How small can Th¹⁰⁺ be?

The thorium ion Th¹⁰⁺ has 80 electrons and a fixed nucleus, with H = Σᵢ(−½∇ᵢ² − 90/rᵢ) + W (continuum, nonrelativistic, atomic units), where W sums 1/rᵢⱼ over 3160 pairs. What do bounds on energies prove about ⟨Σrᵢ⟩, ⟨Σrᵢ²⟩ and ⟨Σ1/rᵢ²⟩ in an exact ground state, of energy E?

Bounds are rounded outwards (lower ones down, upper ones up), as are the two percentages that pin ⟨Σ1/rᵢ²⟩. The gap and percentages come from the printed numbers.

The Hartree–Fock determinant [Xe] 4f¹⁴ 5d¹⁰ 6s² ¹S gives E ≤ −24337. So for an observable A and any number t, a lower bound L on H + tA gives, in the ground state, t⟨A⟩ ≥ L − E ≥ L + 24337. Smearing the 80 electrons to Gaussians of width s lowers their repulsion, and their difference from a screening charge (charges q shaped like exp(−r²/a²)) has a positive Coulomb energy. Dropping that square gives Onsager's inequality W ≥ Σᵢu(rᵢ) − D, with u(r) = maxₛ[Σq erf(r/√(a² + s²))/r − 1/(√(2π)s)] and D = ΣΣqq′/√(π(a² + a′²)). That leaves independent electrons, whose lowest levels we add up. At t = 0, (q, a) = (3.6, 0.023), (14, 0.083), (34.1, 0.25), (27.8, 0.69) gives D ≤ 8979.37 (the unrounded sum of self-energies near 225, 942, 1856, 447 and cross terms near 660, 552, 164, 2045, 632, 1458). At a few radii, with one term for each Gaussian and the smeared electron's self-energy last, adding the terms as rounded:

r | best s | u(r) | screened charge 90 − ru
0.01 | 0.012 | 149 + 187 + 154 + 45 − 33 = 502 | 85.0
0.03 | 0.017 | 103 + 179 + 153 + 45 − 23 = 457 | 76.3
0.1 | 0.036 | 36.0 + 123.5 + 144.7 + 45.1 − 11.1 = 338.2 | 56.2
0.3 | 0.084 | 12.0 + 46.7 + 101.4 + 42.5 − 4.7 = 197.9 | 30.6
1 | 0.31 | 3.60 + 14.00 + 34.09 + 26.09 − 1.29 = 76.49 | 13.5
3 | 1.2 | 1.20 + 4.66 + 11.36 + 9.25 − 0.33 = 26.14 | 11.6

Lower bounds on the filled levels of −½∇² − 90/r + u are 1s² −3562.71, 2s² −624.93, 2p⁶ −606.18, 3s² −162.22, 3p⁶ −152.70, 3d¹⁰ −134.45, 4s² −45.37, 4p⁶ −40.91, 4d¹⁰ −32.48, 4f¹⁴ −20.76, 5s² −14.21, 5p⁶ −12.44, 5d¹⁰ −9.31, 6s² −6.13, so E ≥ −15757.56 − 8979.37 ≥ −24737. That gap, 400 or 1.6% of the upper bound's size, gets divided by t, so t can't be small, while a large t distorts the atom.

The virial theorem puts the kinetic energy at T ≤ 24737. Hardy's inequality gives ⟨Σ1/rᵢ²⟩ ≤ 8T ≤ 197896. Filling oscillator shells, 2 × 1.5 + 6 × 2.5 + 12 × 3.5 + 20 × 4.5 + 30 × 5.5 + 10 × 6.5 = 380, gives ⟨Σrᵢ²⟩ ≥ 380²/2T ≥ 2.9. Filling hydrogenic ones gives ⟨Σ1/rᵢ⟩ ≤ 2√((2/2 + 8/8 + 18/18 + 32/32 + 20/50)T) ≤ 660, so ⟨Σrᵢ⟩ ≥ 80²/660 ≥ 9.6. Adding tA to the one-electron potential, and refitting the screening, gives, around the best t:

A | t | L | ⟨A⟩
Σ1/rᵢ² | −0.015 | −25429 | ≤ 72800
Σ1/rᵢ² | −0.03 | −26228 | ≤ 63034
Σ1/rᵢ² | −0.07 | −29239 | ≤ 70029
Σ1/rᵢ² | 0.03 | −23584 | ≥ 25100
Σ1/rᵢ² | 0.07 | −22367 | ≥ 28142
Σ1/rᵢ² | 0.15 | −20573 | ≥ 25093
Σrᵢ | 70 | −22811 | ≥ 21.8
Σrᵢ | 150 | −20905 | ≥ 22.8
Σrᵢ | 300 | −17728 | ≥ 22.0
Σrᵢ² | 70 | −23757 | ≥ 8.2
Σrᵢ² | 150 | −22938 | ≥ 9.3
Σrᵢ² | 300 | −21732 | ≥ 8.6

With the term 150r², (q, a) = (2.6, 0.019), (10.4, 0.065), (22, 0.17), (45.1, 0.37) gives D ≤ 10896.62 and, per electron, the lower bounds 1s² −3518.12, 2s² −584.29, 2p⁶ −565.01, 3s² −125.08, 3p⁶ −115.41, 3d¹⁰ −96.76, 4s² −3.70, 4p⁶ 0.71, 4d¹⁰ 8.83, 4f¹⁴ 19.16, 5s² 51.19, 5p⁶ 53.35, 5d¹⁰ 56.95, 5g² 59.54, so H + tA ≥ −12040.64 − 10896.62 ≥ −22938. Hence ⟨Σrᵢ²⟩ ≥ (−22938 + 24337)/150 ≥ 9.3. Compared with t = 0, this filling has 2 more in 5g, with 2 fewer in 6s.

With the term 150r, (q, a) = (2.5, 0.019), (10, 0.063), (26, 0.17), (41.5, 0.38) gives D ≤ 11082.72 and, per electron, the lower bounds 1s² −3509.59, 2s² −568.61, 2p⁶ −550.53, 3s² −100.62, 3p⁶ −91.65, 3d¹⁰ −74.58, 4s² 28.71, 4p⁶ 32.87, 4d¹⁰ 40.48, 4f¹⁴ 50.05, 5s² 84.48, 5p⁶ 86.53, 5d¹⁰ 89.99, 5f² 93.44, so H + tA ≥ −9821.46 − 11082.72 ≥ −20905. Hence ⟨Σrᵢ⟩ ≥ (−20905 + 24337)/150 ≥ 22.8.

The term −0.03/r² lowers the effective l of s states to √(¼ − 0.06) − ½ = −0.064. Then (q, a) = (3.4, 0.021), (14, 0.079), (34.6, 0.25), (27.3, 0.68) gives D ≤ 9083.01 and, per electron, the lower bounds 1s² −4122.20, 2s² −682.67, 2p⁶ −620.44, 3s² −175.18, 3p⁶ −155.66, 3d¹⁰ −135.45, 4s² −48.62, 4p⁶ −41.47, 4d¹⁰ −32.51, 4f¹⁴ −20.63, 5s² −15.12, 5p⁶ −12.65, 5d¹⁰ −9.40, 6s² −6.47, so H + tA ≥ −17144.26 − 9083.01 ≥ −26228. Hence ⟨Σ1/rᵢ²⟩ ≤ (−26228 + 24337)/(−0.03) ≤ 63034.

For comparison, per electron in the determinant's (not canonical) orbitals:

subshell | ⟨1/r²⟩ | ⟨r⟩ | ⟨r²⟩
1s | 16034 | 0.0168 | 0.000377
2s | 1815 | 0.0703 | 0.00580
2p | 607 | 0.0593 | 0.00426
3s | 424 | 0.175 | 0.0350
3p | 142 | 0.166 | 0.0320
3d | 83.2 | 0.144 | 0.0243
4s | 114 | 0.375 | 0.159
4p | 38.0 | 0.375 | 0.160
4d | 21.3 | 0.373 | 0.159
4f | 12.9 | 0.363 | 0.154
5s | 28.7 | 0.780 | 0.677
5p | 9.27 | 0.817 | 0.745
5d | 4.65 | 0.903 | 0.919
6s | 7.29 | 1.57 | 2.72
sum over all 80 | 42896 | 33.8 | 26.0

So ⟨Σ1/rᵢ²⟩, of which 1s supplies 75%, is pinned between 65% and 147% of the determinant's value. The bound on ⟨Σrᵢ⟩ reaches 67% (from T alone, 28%), and that on ⟨Σrᵢ²⟩, of which 5d supplies 35%, reaches 36% (from T alone, 11%). Neither gets an upper bound, since for t < 0 the energy is unbounded below.